A parabolic quantum dot with Rashba coupling in a magnetic field

An electron in the continuum plane has H = ½π² + 2r² + 1.5(σ_xπ_y − σ_yπ_x) − 0.1σ_z, with π = p + 1.5(−y, x) for a field B = 3, Pauli matrices σ and ħ = m = e = 1. Enclose E, the lowest level with J = L_z + σ_z/2 = 3/2.

Bounds, including intermediate ones, are rounded outwards (lower ones down, upper ones up). Relative gaps and percentages come from the printed numbers.

The Fock–Darwin frequencies are Ω = √(4 + 2.25) = 2.5 and Ω ± B/2 = 4 and 1. With n₊ and n₋ circular quanta, L_z = n₊ − n₋ and the energy is 2.5 + 4n₊ + n₋ − 0.1σ_z. The coupling raises n₊ while turning ↑ to ↓, with the squared element (1.5·4)²(n₊ + 1)/2.5 = 14.4(n₊ + 1), and raises n₋ while turning ↓ to ↑, with 0.9(n₋ + 1). The sector is a chain with energies aᵢ and bonds bᵢ from i to i + 1:
i | n₊, n₋, spin | aᵢ | bᵢ²
0 | 1, 0, ↑ | 6.4 | 28.8
1 | 2, 0, ↓ | 10.6 | 0.9
2 | 2, 1, ↑ | 11.4 | 43.2
3 | 3, 1, ↓ | 15.6 | 1.8
4 | 3, 2, ↑ | 16.4 | 57.6
5 | 4, 2, ↓ | 20.6 | 2.7
6 | 4, 3, ↑ | 21.4 | 72
7 | 5, 3, ↓ | 25.6 | 3.6

Read as a gauge field, the coupling costs 2.25, and the diamagnetic inequality gives H ≥ 2 − 2.25 − 0.1 = −0.35. Completing a square on each mode instead leaves 2.5 − 0.1 − 3.6 for ↑ and 2.5 + 0.1 − 0.9 for ↓, so H ≥ −1.2.

Cutting the chain gives upper bounds. For lower bounds, Cauchy–Schwarz trades each bond b of the tail for shifts −w and −b²/w of its two sites. If the tail then stays above ε, there are at most as many levels below ε as negative pivots dᵢ = aᵢ − ε − bᵢ²/dᵢ₊₁.

Keep 3 sites, with w alternating between 3.4 and 0.18 from b₂ on. Site 3 becomes 15.6 − 0.18 − 43.2/3.4 ≥ 2.714, and site 4 becomes 16.4 − 3.4 − 1.8/0.18 ≥ 3.000. Every two sites these rise by 0.76 and 0. At ε = 2.682:
  d₂ = 8.718 − 3.4 ≈ 5.318
  d₁ = 7.918 − 0.9/5.318 ≈ 7.7488
  d₀ = 3.718 − 28.8/7.7488 ≈ 0.0013
With no negative pivots, E ≥ 2.682. The plain cut at ε = 2.705 has
  d₂ = 8.695
  d₁ = 7.895 − 0.9/8.695 ≈ 7.7915
  d₀ = 3.695 − 28.8/7.7915 ≈ −0.0013
With one negative pivot, E ≤ 2.705.

Keep 6 sites, with w alternating between 0.18 and 3.2 from b₅ on. Site 6 becomes 21.4 − 3.2 − 2.7/0.18 ≥ 3.2000000, and site 7 becomes 25.6 − 0.18 − 72/3.2 ≥ 2.9200000. Every two sites these rise by 0 and 0.50. At ε = 2.6829615:
  d₅ = 17.9170385 − 0.18 ≈ 17.73704
  d₄ = 13.7170385 − 57.6/17.73704 ≈ 10.469597
  d₃ = 12.9170385 − 1.8/10.469597 ≈ 12.7451121
  d₂ = 8.7170385 − 43.2/12.7451121 ≈ 5.32750378
  d₁ = 7.9170385 − 0.9/5.32750378 ≈ 7.748103847
  d₀ = 3.7170385 − 28.8/7.748103847 ≈ 0.000000039
With no negative pivots, E ≥ 2.6829615. The plain cut at ε = 2.6829630 has
  d₅ = 17.917037
  d₄ = 13.717037 − 57.6/17.91704 ≈ 10.50222
  d₃ = 12.917037 − 1.8/10.50222 ≈ 12.7456447
  d₂ = 8.717037 − 43.2/12.7456447 ≈ 5.3276439
  d₁ = 7.917037 − 0.9/5.3276439 ≈ 7.748106791
  d₀ = 3.717037 − 28.8/7.748106791 ≈ −0.000000049
With one negative pivot, E ≤ 2.6829630.

In exact arithmetic, with gaps relative to the oscillator energy 2.5:
sites | first w | lower | upper | relative gap | seconds
1 | 3.8 | 2.5 | 6.5 | 1.6 | 0.04
2 | 0.18 | 2.679 | 2.738 | 0.024 | 0.04
3 | 3.4 | 2.682 | 2.705 | 0.0092 | 0.04
4 | 0.18 | 2.68293 | 2.68342 | 2.0e-4 | 0.04
5 | 3.3 | 2.68295 | 2.68308 | 5.2e-5 | 0.04
6 | 0.18 | 2.6829615 | 2.6829630 | 6.0e-7 | 0.05
8 | 0.18 | 2.6829615777 | 2.6829615801 | 9.6e-10 | 0.05

The eigenstate's weights on sites 0 to 5 are about 0.6671, 0.3200, 0.0101, 0.0027, 4.4e-5 and 8.1e-6 (uncertified). They give ⟨σ_z⟩ ≈ 0.355. Second-order perturbation theory from site 0 gives 6.4 − 28.8/4.2 ≈ −0.457, which is below the best lower bound by 126% of 2.5.

The lowest level at six values of J:
J | without the coupling | lower | upper
3/2 | 6.4 | 2.68296 | 2.68297
1/2 | 2.4 | 0.11315 | 0.11316
−1/2 | 2.6 | 0.71837 | 0.71838
−3/2 | 3.6 | 1.42165 | 1.42166
−5/2 | 4.6 | 2.17287 | 2.17288
−7/2 | 5.6 | 2.95406 | 2.95407
Of these, J = 1/2 is the lowest.